LiH³⁺ at a bond length of 0.8: bounding the mean distance from the nucleus of charge 1 from both sides by a moment bootstrap

An electron moves around two fixed nuclei on the z axis: A, of charge 3, at z = −0.4, and B, of charge 1, at z = 0.4. Its distances are a from A and b from B. E is the ground-state energy. In atomic units, without the constant Coulomb energy between A and B,
  H = −∇²/2 + V, with V = −3/a − 1/b.
Take it as known from a trial state that E ≤ −5.77043. The trial state's other means are not bounds, however. The task is to bound the mean distance from the nucleus of charge 1 in the exact state, without a basis set.

Use the prolate spheroidal coordinates λ = 5(a + b)/4 and μ = 5(a − b)/4, and let p = λ² − μ², so that λ ≥ 1, −1 ≤ μ ≤ 1 and V = 5μ/p − 10λ/p. The lowest state is unique and has no nodes, so it is a function of λ and μ. With Δ = ∇²,
  |∇λ|² = 25(λ² − 1)/(4p), |∇μ|² = 25(1 − μ²)/(4p), ∇λ·∇μ = 0, Δλ = 25λ/(2p), Δμ = −25μ/(2p).
The quantity to bound is the mean of O = 2λ/5 − 2μ/5. In the trial state, which comes from a large variational calculation, this mean is about 0.875 (computed).

Let ψ be the lowest state, ⟨X⟩ the mean of X with weight |ψ|², and g = ∇ ln ψ. For any function f, ⟨f(H − E)⟩ = 0, which after integrating by parts reads
  ⟨f|g|²/2 + f(V − E) − Δf/4⟩ = 0.
For any vector field Y, integrating by parts gives
  ⟨Y·g + div Y/2⟩ = 0,
where div(h∇v) = ∇h·∇v + hΔv. Here Y and ∇f must stay bounded near the charges, have no jumps, and grow at most like a power, so that no boundary term is left. The bootstrap keeps a few of these identities, forgets that they come from a wave function, and allows any probability distribution of the configuration and of g that satisfies them. The bound is the most extreme mean of any allowed distribution. An identity that this distribution already satisfies can't improve it alone. One that it violates may not either, if other distributions tie with it. To prove a bound, add the identities with multipliers, so that f and Y become sums. Completing the square in g gives
  ⟨f(V − E) − Δf/4 + div Y/2 − |Y|²/(2f)⟩ ≤ 0, provided that f ≥ 0.
As f ≥ 0, this stays true with E raised to −5.77043. Call the function in these brackets U. Then if O + U ≥ C everywhere, ⟨O⟩ ≥ C, and if O − U ≤ C everywhere, ⟨O⟩ ≤ C. “Proved” means that this was verified rigorously for all configurations by Bernstein subdivision. Proved bounds are rounded outwards. Limits are for ε → 0⁺, and a vanishing probability can still add to a mean that is large there. The distributions are rounded, so they meet even the kept identities only to within about 3% of their terms.

Each round scans a list of 26 simple identities for single additions, taking each f with its matching Y. It also looks for groups, by adding all the identities up to some degree and, if they gain, dropping the least useful in turn. It sets aside additions that gain too little, are numerically doubtful, or would bring more than 6 new identities or 14 in all. Of the rest it keeps the one with the largest estimate of ln(old gap/new gap)/(n + 1), even if another has a better bound. Here n is the number of identities added, and the gap is to the trial state's mean of O. Any other additions shown are picked afterwards, and only if their bounds are worse and don't nearly tie. The tests on the distributions also come afterwards, and play no part in the choice.

First the lower bound. Start with (1) and (2):
  (1) f = 1: ⟨|g|²⟩/2 + 5⟨μ/p⟩ − 10⟨λ/p⟩ − E = 0.
  (2) Y = ∇λ: ⟨∇λ·g⟩ + 25⟨λ/p⟩/4 = 0.
With f = 0.012 and Y = 0.03∇λ, ⟨O⟩ ≥ 0.15 is proved.

Round 1. Some of the candidate identities:
  (3) Y = μ∇λ: ⟨μ∇λ·g⟩ + 25⟨λμ/p⟩/4 = 0.
  (4) Y = λ∇μ: ⟨λ∇μ·g⟩ − 25⟨λμ/p⟩/4 = 0.
  (5) Y = μ∇μ: ⟨μ∇μ·g⟩ + 25⟨1/p⟩/8 − 75⟨μ²/p⟩/8 = 0.
Adding identities to those kept so far would give (computed):
  (3): ⟨O⟩ ≥ 0.33
  (4): no gain (meaning under about 1% of what is left to gain)
  (5): ⟨O⟩ ≥ 0.58
Keep (5). With f = 0.15 and Y = 0.23∇λ − 0.14μ∇μ, ⟨O⟩ ≥ 0.58 is proved.
The allowed distribution with the smallest ⟨O⟩ is about this one (computed), which no wave function has:
  probability 0.67 at λ = 1.86, μ = 0.59 (0.51 from B), with g = −1.53∇λ + 0.551∇μ
  probability 0.33 at λ = 1.09, μ = −0.74 (0.14 from A), with g = −1.53∇λ − 0.691∇μ

Round 2. Some of the candidate identities, tested on this distribution with E = −5.77043:
  (3) as above.
    Here the left side is −2.30 − 1.12 ≈ −3.42.
  (6) f = λ: ⟨λ|g|²⟩/2 − 25⟨λ/p⟩/8 − 10⟨λ²/p⟩ + 5⟨λμ/p⟩ − E⟨λ⟩ = 0.
    Here the left side is 8.6 − 3.0 − 13.6 − 0.9 + 9.3 ≈ 0.4.
  (7) Y = λ∇λ: ⟨λ∇λ·g⟩ + 75⟨λ²/p⟩/8 − 25⟨1/p⟩/8 = 0.
    Here the left side is −10.4 + 12.7 − 2.3 ≈ 0.0.
  (8) Y = ∇μ: ⟨∇μ·g⟩ − 25⟨μ/p⟩/4 = 0.
    Here the left side is −0.52 + 1.59 ≈ 1.07.
  (4) as above.
    Here the left side is −0.20 + 1.12 ≈ 0.92.
Adding identities to those kept so far would give (computed):
  (8): ⟨O⟩ ≥ 0.610
  (3), (4), (6) and (7): ⟨O⟩ ≥ 0.755
  (3): ⟨O⟩ ≥ 0.635
Keep (3), (4), (6) and (7). Leaving one of them out would give, for example (computed):
  (3), (6) and (7) alone: ⟨O⟩ ≥ 0.681
  (3), (4) and (6) alone: ⟨O⟩ ≥ 0.689
With f = 0.205 + 0.0275λ and Y = (0.24 + 0.07λ − 0.07μ)∇λ + (0.09λ − 0.12μ)∇μ, ⟨O⟩ ≥ 0.752 is proved.
The allowed distribution with the smallest ⟨O⟩ is about this one (computed), which no wave function has:
  probability 0.68 at λ = 1.27, μ = −0.62 (0.26 from A), with g = −1.55∇λ − 0.786∇μ
  probability 0.2 at λ = 1.65, μ = 0.94 (0.28 from B), with g = −1.16∇λ − 0.14∇μ
  probability 0.12 at λ = 2.2, μ = −1 (on the axis, 0.48 from A), with g = −1.75∇λ − 1.2∇μ
  probability 0.075ε at λ = 1/ε + 1, μ = 0 (far away, in the midplane), with g = −2.55∇λ − 3.27∇μ

Round 3. Some of the candidate identities, tested on this distribution with E = −5.77043:
  (8) as above.
    Here the left side is −1.68 + 1.70 ≈ 0.02.
  (9) f = λ²: ⟨λ²|g|²⟩/2 + 25⟨1/p⟩/8 − 75⟨λ²/p⟩/8 − 10⟨λ³/p⟩ + 5⟨λ²μ/p⟩ − E⟨λ²⟩ = 0.
    Here the left side tends to +∞.
  (10) Y = μ²∇λ: ⟨μ²∇λ·g⟩ + 25⟨λμ²/p⟩/4 = 0.
    Here the left side is −3.78 + 3.11 ≈ −0.67.
  (11) Y = μ²∇μ: ⟨μ²∇μ·g⟩ + 25⟨μ/p⟩/4 − 25⟨μ³/p⟩/2 = 0.
    Here the left side is −0.65 − 1.70 + 0.91 ≈ −1.44.
  (12) Y = λμ∇μ: ⟨λμ∇μ·g⟩ + 25⟨λ/p⟩/8 − 75⟨λμ²/p⟩/8 = 0.
    Here the left side is 1.30 + 2.97 − 4.66 ≈ −0.39.
Adding identities to those kept so far would give (computed):
  (8): no gain
  (10): ⟨O⟩ ≥ 0.760
  (8), (9) and (11): ⟨O⟩ ≥ 0.838
  (12): ⟨O⟩ ≥ 0.761
Keep (8), (9) and (11). Leaving one of them out would give, for example (computed):
  (8) and (9) alone: ⟨O⟩ ≥ 0.792
  (8) and (11) alone: ⟨O⟩ ≥ 0.787
With f = 0.9756 − 0.176λ + 0.009λ² and Y = (1.072 − 0.12λ − 0.053μ)∇λ + (0.8 − 0.15λ − 0.277μ − 0.07μ²)∇μ, ⟨O⟩ ≥ 0.835 is proved.
The allowed distribution with the smallest ⟨O⟩ is about this one (computed), which no wave function has:
  probability 0.607 at λ = 1.32, μ = −0.41 (0.36 from A), with g = −1.23∇λ − 0.927∇μ
  probability 0.23 at λ = 2.65, μ = −1 (on the axis, 0.66 from A), with g = −1.41∇λ − 1.06∇μ
  probability 0.12 at λ = 1.86, μ = 0.89 (0.39 from B), with g = −1.18∇λ − 0.32∇μ
  probability 0.043 at λ = 1.14, μ = −1 (on the axis, 0.056 from A), with g = −1.26∇λ − 1.06∇μ

Round 4. Some of the candidate identities, tested on this distribution with E = −5.77043:
  (13) Y = λ²∇μ: ⟨λ²∇μ·g⟩ − 25⟨λ²μ/p⟩/4 = 0.
    Here the left side is −3.30 + 3.70 ≈ 0.40.
  (14) f = μ³: ⟨μ³|g|²⟩/2 − 75⟨μ/p⟩/8 + 75⟨μ³/p⟩/4 − 10⟨λμ³/p⟩ + 5⟨μ⁴/p⟩ − E⟨μ³⟩ = 0.
    Here the left side is −1.45 + 2.81 − 3.31 + 2.41 + 1.10 − 1.33 ≈ 0.23.
  (15) Y = μ³∇λ: ⟨μ³∇λ·g⟩ + 25⟨λμ³/p⟩/4 = 0.
    Here the left side is 1.94 − 1.51 ≈ 0.43.
  (16) Y = λμ∇λ: ⟨λμ∇λ·g⟩ + 75⟨λ²μ/p⟩/8 − 25⟨μ/p⟩/8 = 0.
    Here the left side is 5.60 − 5.55 + 0.94 ≈ 0.99.
  (17) f = λμ: ⟨λμ|g|²⟩/2 + 5⟨λμ²/p⟩ − 10⟨λ²μ/p⟩ − E⟨λμ⟩ = 0.
    Here the left side is −4.43 + 2.08 + 5.92 − 4.55 ≈ −0.98.
Adding identities to those kept so far would give (computed):
  (13): ⟨O⟩ ≥ 0.846
  (14) and (15): ⟨O⟩ ≥ 0.854
  (16): ⟨O⟩ ≥ 0.845
  (16) and (17): ⟨O⟩ ≥ 0.848
Keep (14) and (15). Leaving one of them out would give, for example (computed):
  (14) alone: ⟨O⟩ ≥ 0.839
  (15) alone: ⟨O⟩ ≥ 0.842
With f = 1.5183 − 0.216λ + 0.012λ² + 0.026μ³ and Y = (1.7168 − 0.14λ − 0.056μ + 0.045μ³)∇λ + (1.34 − 0.2λ − 0.418μ − 0.11μ²)∇μ, ⟨O⟩ ≥ 0.853 is proved.

Now the upper bound. Start with (1) and (2).
No bound is found with these alone, so the search first adds (5) and (6).
With f = 0.07λ − 0.005 and Y = 0.12∇λ − 0.16μ∇μ, ⟨O⟩ ≤ 1.22 is proved.
The allowed distribution with the largest ⟨O⟩ is about this one (computed), which no wave function has:
  probability 0.51 at λ = 1.33, μ = −0.72 (0.24 from A), with g = −1.36∇λ − 1.31∇μ
  probability 0.49 at λ = 2.73, μ = −1 (on the axis, 0.69 from A), with g = −0.645∇λ − 0.86∇μ
  probability 0.16ε at λ = 1/ε + 1, μ = 0 (far away, in the midplane), with g = 0

Round 1. Some of the candidate identities, tested on this distribution with E = −5.77043:
  (18) f = μ: ⟨μ|g|²⟩/2 + 25⟨μ/p⟩/8 − 10⟨λμ/p⟩ + 5⟨μ²/p⟩ − E⟨μ⟩ = 0.
    Here the left side is −2.70 − 1.15 + 5.98 + 1.44 − 4.95 ≈ −1.38.
  (3) as above.
    Here the left side is 3.89 − 3.74 ≈ 0.15.
  (7) as above.
    Here the left side is −8.9 + 12.1 − 1.5 ≈ 1.7.
  (4) as above.
    Here the left side is −2.14 + 3.74 ≈ 1.60.
  (8) as above.
    Here the left side is −1.61 + 2.31 ≈ 0.70.
Adding identities to those kept so far would give (computed):
  (3), (4), (7) and (18): ⟨O⟩ ≤ 0.93
  (8): ⟨O⟩ ≤ 1.13
  (3): ⟨O⟩ ≤ 1.20
Keep (3), (4), (7) and (18). Leaving one of them out would give, for example (computed):
  (3), (4) and (18) alone: ⟨O⟩ ≤ 1.01
  (3), (7) and (18) alone: ⟨O⟩ ≤ 1.10
With f = 0.139 + 0.1504λ − 0.246μ and Y = (0.29 + 0.15λ − 0.28μ)∇λ + (0.21λ − 0.308μ)∇μ, ⟨O⟩ ≤ 0.927 is proved.
The allowed distribution with the largest ⟨O⟩ is about this one (computed), which no wave function has:
  probability 0.922 at λ = 1.47, μ = −0.65 (0.33 from A), with g = −1.33∇λ − 0.979∇μ
  probability 0.074 at λ = 1.24, μ = 0.92 (0.13 from B), with g = −2.2∇λ + 0.23∇μ
  probability 0.004 at λ = 1.05, μ = −1 (on the axis, 0.020 from A), with g = −1.34∇λ − 0.973∇μ
  probability 0.32ε at λ = 1/ε + 1, μ = 1 (far away, on the axis, on the side of B), with g = −0.997∇λ − 1.4∇μ

Round 2. Some of the candidate identities, tested on this distribution with E = −5.77043:
  (9) as above.
    Here the left side tends to +∞.
  (8) as above.
    Here the left side is −1.85 + 1.78 ≈ −0.07.
  (19) Y = λ²∇λ: ⟨λ²∇λ·g⟩ + 25⟨λ³/p⟩/2 − 25⟨λ/p⟩/4 = 0.
    Here the left side tends to −∞.
  (10) as above.
    Here the left side is −2.87 + 3.02 ≈ 0.15.
Adding identities to those kept so far would give (computed):
  (8): no gain
  (9) and (19): ⟨O⟩ ≤ 0.908
  (10): ⟨O⟩ ≤ 0.924
Keep (9) and (19). Leaving one of them out would give, for example (computed):
  (9) alone: ⟨O⟩ ≤ 0.909
With f = 0.1267 + 0.1332λ − 0.231μ + 0.0086λ² and Y = (0.249 + 0.15λ − 0.26μ + 0.01λ²)∇λ + (0.2λ − 0.292μ)∇μ, ⟨O⟩ ≤ 0.909 is proved.
The allowed distribution with the largest ⟨O⟩ is about this one (computed), which no wave function has:
  probability 0.724 at λ = 1.58, μ = −0.59 (0.40 from A), with g = −1.34∇λ − 0.987∇μ
  probability 0.14 at λ = 3.1, μ = −0.7 (0.96 from A), with g = −1.27∇λ − 1.05∇μ
  probability 0.083 at λ = 1, μ = −0.81 (between A and B, 0.076 from A), with g = −1.36∇λ − 0.958∇μ
  probability 0.053 at λ = 1.16, μ = 0.91 (0.10 from B), with g = −2.42∇λ + 0.41∇μ

Round 3. Some of the candidate identities, tested on this distribution with E = −5.77043:
  (17) as above.
    Here the left side is −4.26 + 2.33 + 6.70 − 5.71 ≈ −0.94.
  (16) as above.
    Here the left side is 5.65 − 6.28 + 0.97 ≈ 0.34.
  (14) as above.
    Here the left side is −0.59 + 2.92 − 2.35 + 1.64 + 1.09 − 1.16 ≈ 1.55.
  (8) as above.
    Here the left side is −1.86 + 1.95 ≈ 0.09.
  (15) as above.
    Here the left side is 0.82 − 1.03 ≈ −0.21.
  (10) as above.
    Here the left side is −2.43 + 2.91 ≈ 0.48.
  (13) as above.
    Here the left side is −4.31 + 4.19 ≈ −0.12.
Adding identities to those kept so far would give (computed):
  (16) and (17): ⟨O⟩ ≤ 0.897
  (8): ⟨O⟩ ≤ 0.899
  (14) and (15): ⟨O⟩ ≤ 0.893
  (10): ⟨O⟩ ≤ 0.903
  (13): ⟨O⟩ ≤ 0.907
Keep (14) and (15). Leaving one of them out would give, for example (computed):
  (14) alone: ⟨O⟩ ≤ 0.897
  (15) alone: ⟨O⟩ ≤ 0.907
With f = 0.06688 + 0.1208λ − 0.1907μ + 0.003λ² + 0.014μ³ and Y = (0.171 + 0.126λ − 0.2μ + 0.002λ² + 0.012μ³)∇λ + (0.16λ − 0.228μ)∇μ, ⟨O⟩ ≤ 0.8937 is proved.
The allowed distribution with the largest ⟨O⟩ is about this one (computed), which no wave function has:
  probability 0.443 at λ = 1.93, μ = −0.59 (0.54 from A), with g = −1.28∇λ − 1.05∇μ
  probability 0.29 at λ = 1.16, μ = −0.77 (0.16 from A), with g = −1.33∇λ − 1.03∇μ
  probability 0.11 at λ = 1.26, μ = 0.49 (0.31 from B), with g = −1.79∇λ − 0.681∇μ
  probability 0.089 at λ = 3.34, μ = −1 (on the axis, 0.94 from A), with g = −1.18∇λ − 1.12∇μ
  probability 0.049 at λ = 1.8, μ = 0.04 (0.70 from B), with g = −1.38∇λ − 0.974∇μ
  probability 0.019 at λ = 1.18, μ = 0.79 (0.16 from B), with g = −2.44∇λ − 0.12∇μ

Round 4. Some of the candidate identities, tested on this distribution with E = −5.77043:
  (16) as above.
    Here the left side is 5.95 − 6.49 + 1.01 ≈ 0.47.
  (12) as above.
    Here the left side is 1.36 + 2.78 − 3.99 ≈ 0.15.
  (17) as above.
    Here the left side is −4.30 + 2.13 + 6.93 − 5.61 ≈ −0.85.
  (8) as above.
    Here the left side is −1.93 + 2.02 ≈ 0.09.
Adding identities to those kept so far would give (computed):
  (12): ⟨O⟩ ≤ 0.8899
  (16) and (17): ⟨O⟩ ≤ 0.8866
  (8): ⟨O⟩ ≤ 0.8904
Keep (16) and (17). Leaving one of them out would give, for example (computed):
  (16) alone: ⟨O⟩ ≤ 0.8917
  (17) alone: ⟨O⟩ ≤ 0.8909
With f = 0.08836 + 0.07642λ − 0.0984μ + 0.0117λ² − 0.061λμ + 0.003μ³ and Y = (0.1772 + 0.07λ − 0.143μ + 0.015λ² − 0.08λμ + 0.033μ³)∇λ + (0.15λ − 0.203μ)∇μ, ⟨O⟩ ≤ 0.8871 is proved.

Together, 0.853 ≤ ⟨O⟩ ≤ 0.8871.